Free energy of a sixteen-vertex model on the square lattice

Each edge of the infinite square lattice is empty (0) or carries a bond (1). A vertex has Boltzmann weight 1 with no bond, one bond or four bonds; 2 with two bonds in line; and is otherwise forbidden. Bound κ = lim Z^(1/N), where Z sums these weights on a rectangle of N vertices, with the outgoing edges free. The free energy per vertex is −kT ln κ.

Bounds are rounded outwards (lower ones down, upper ones up), and the gaps between them come from the printed numbers.

Let λₙ and μₙ be the growth factors of Z per row on an open strip and on a cylinder, with rows of n vertices. Building Z column by column instead uses a matrix S that is symmetric, because the weights are mirror symmetric. Rayleigh's principle for S, with half of a strip as trial vector, gives κ^(n−m) ≥ λₙ/λₘ for even m < n, and tr Sⁿ gives κⁿ ≤ μₙ for even n (Calkin–Wilf).

Each growth factor is the top eigenvalue of a transfer matrix T, in which a row stands for the n edges that lead to the next. Rows equivalent under spatial symmetry form one class. Entry (i, j) sums the weights of all rows of class j that can follow one of class i. Rows that are forbidden, or that nothing can follow, are left out.

With no vertices a row is one free edge, so λ₀ = 2.
Strip of 1, on 0, 1: T = [5 1; 1 3], so λ₁ = 4 + √2 ≈ 5.4142.
Strip of 2, on 00, 01, 11: T = [13 4 1; 2 8 2; 1 4 5] has the characteristic factor x² − 18x + 48, so λ₂ = 9 + √33 ≈ 14.745.
Cylinder of 2, joined both ways round, on 00, 01, 11: T = [7 2 1; 1 5 2; 1 4 5] has the characteristic factor x³ − 17x² + 84x − 112, so μ₂ ≈ 9.1755.
Strip of 3, on 000, 001, 010, 011, 101, 111: T = [34 10 4 4 1 1; 5 19 2 5 3 2; 4 4 17 8 1 2; 2 5 4 13 2 4; 1 6 1 4 10 4; 1 4 2 8 4 9] maps (17, 6, 6, 4, 3, 3) to (684, 246, 235, 158, 117, 124), so 117/3 ≤ λ₃ ≤ 124/3. Numerically, λ₃ ≈ 40.227.
Cylinder of 3, on 000, 001, 011, 111: T = [18 6 3 1; 2 11 5 2; 1 5 10 4; 1 6 12 9] maps (19, 9, 9, 13) to (436, 208, 206, 298), so 206/9 ≤ μ₃ ≤ 208/9. Numerically, μ₃ ≈ 22.969.
Strip of 4, on 0000, 0001, 0010, 0011, 0101, 0110, 0111, 1001, 1011, 1111: T = [89 26 20 10 4 4 4 2 2 1; 13 49 7 11 7 2 5 7 5 2; 10 7 48 12 9 8 8 1 3 2; 5 11 12 29 6 4 10 2 7 4; 2 7 9 6 25 4 10 3 8 4; 4 4 16 8 8 25 16 1 4 4; 2 5 8 10 10 8 23 2 8 8; 2 14 2 4 6 1 4 25 12 4; 1 5 3 7 8 2 8 6 20 8; 1 4 4 8 8 4 16 4 16 17], so λ₄ ≈ 109.86.
Cylinder of 4, on 0000, 0001, 0011, 0101, 0111, 1111: T = [47 20 8 2 4 1; 5 28 10 4 7 2; 2 10 18 4 12 4; 1 8 8 13 12 4; 1 7 12 6 22 8; 1 8 16 8 32 17] maps (50, 20, 16, 14, 18, 27) to (3005, 1206, 968, 844, 1078, 1613), so 1613/27 ≤ μ₄ ≤ 968/16. Numerically, μ₄ ≈ 60.137.

Each eigenvalue lies between a Rayleigh quotient and the largest ratio (Tv)ᵢ/vᵢ of a positive vector (Collatz–Wielandt), and what follows uses those enclosures unrounded, or the exact values. The table skips some odd n, takes the best m, and gives the least gap so far in ln κ over the estimated entropy, Δ ≈ 0.75 per vertex.
n | m | κ ≥ | κ ≤ | gap/Δ | time
1 | 0 | 2.7071 | – | – | <0.01 s
2 | 0 | 2.7151 | 3.0292 | 15% | <0.01 s
3 | 2 | 2.7282 | – | 14% | <0.01 s
4 | 2 | 2.7295 | 2.7848 | 2.7% | <0.01 s
5 | 4 | 2.7326 | – | 2.5% | <0.01 s
6 | 4 | 2.7333 | 2.7523 | 0.92% | <0.01 s
8 | 6 | 2.7356 | 2.7444 | 0.43% | <0.01 s
10 | 8 | 2.7372 | 2.7418 | 0.22% | 0.01 s
12 | 10 | 2.7381 | 2.7408 | 0.13% | 0.03 s
14 | 12 | 2.7388 | 2.7404 | 0.078% | 0.2 s
16 | 14 | 2.73922 | 2.74011 | 0.043% | 0.6 s

Altogether 1.00767 ≤ ln κ ≤ 1.00800. With all weights raised to the powers 1 ∓ 0.05, μ₁₆ gives κ ≤ 2.70596 and κ ≤ 2.77655. As ln κ is convex in that power, chords to κ ≥ 2.73922 bound its slope, the mean log weight per vertex: 0.244 ≤ ⟨ln w⟩ ≤ 0.271. So the entropy has 0.736 ≤ ln κ − ⟨ln w⟩ ≤ 0.764.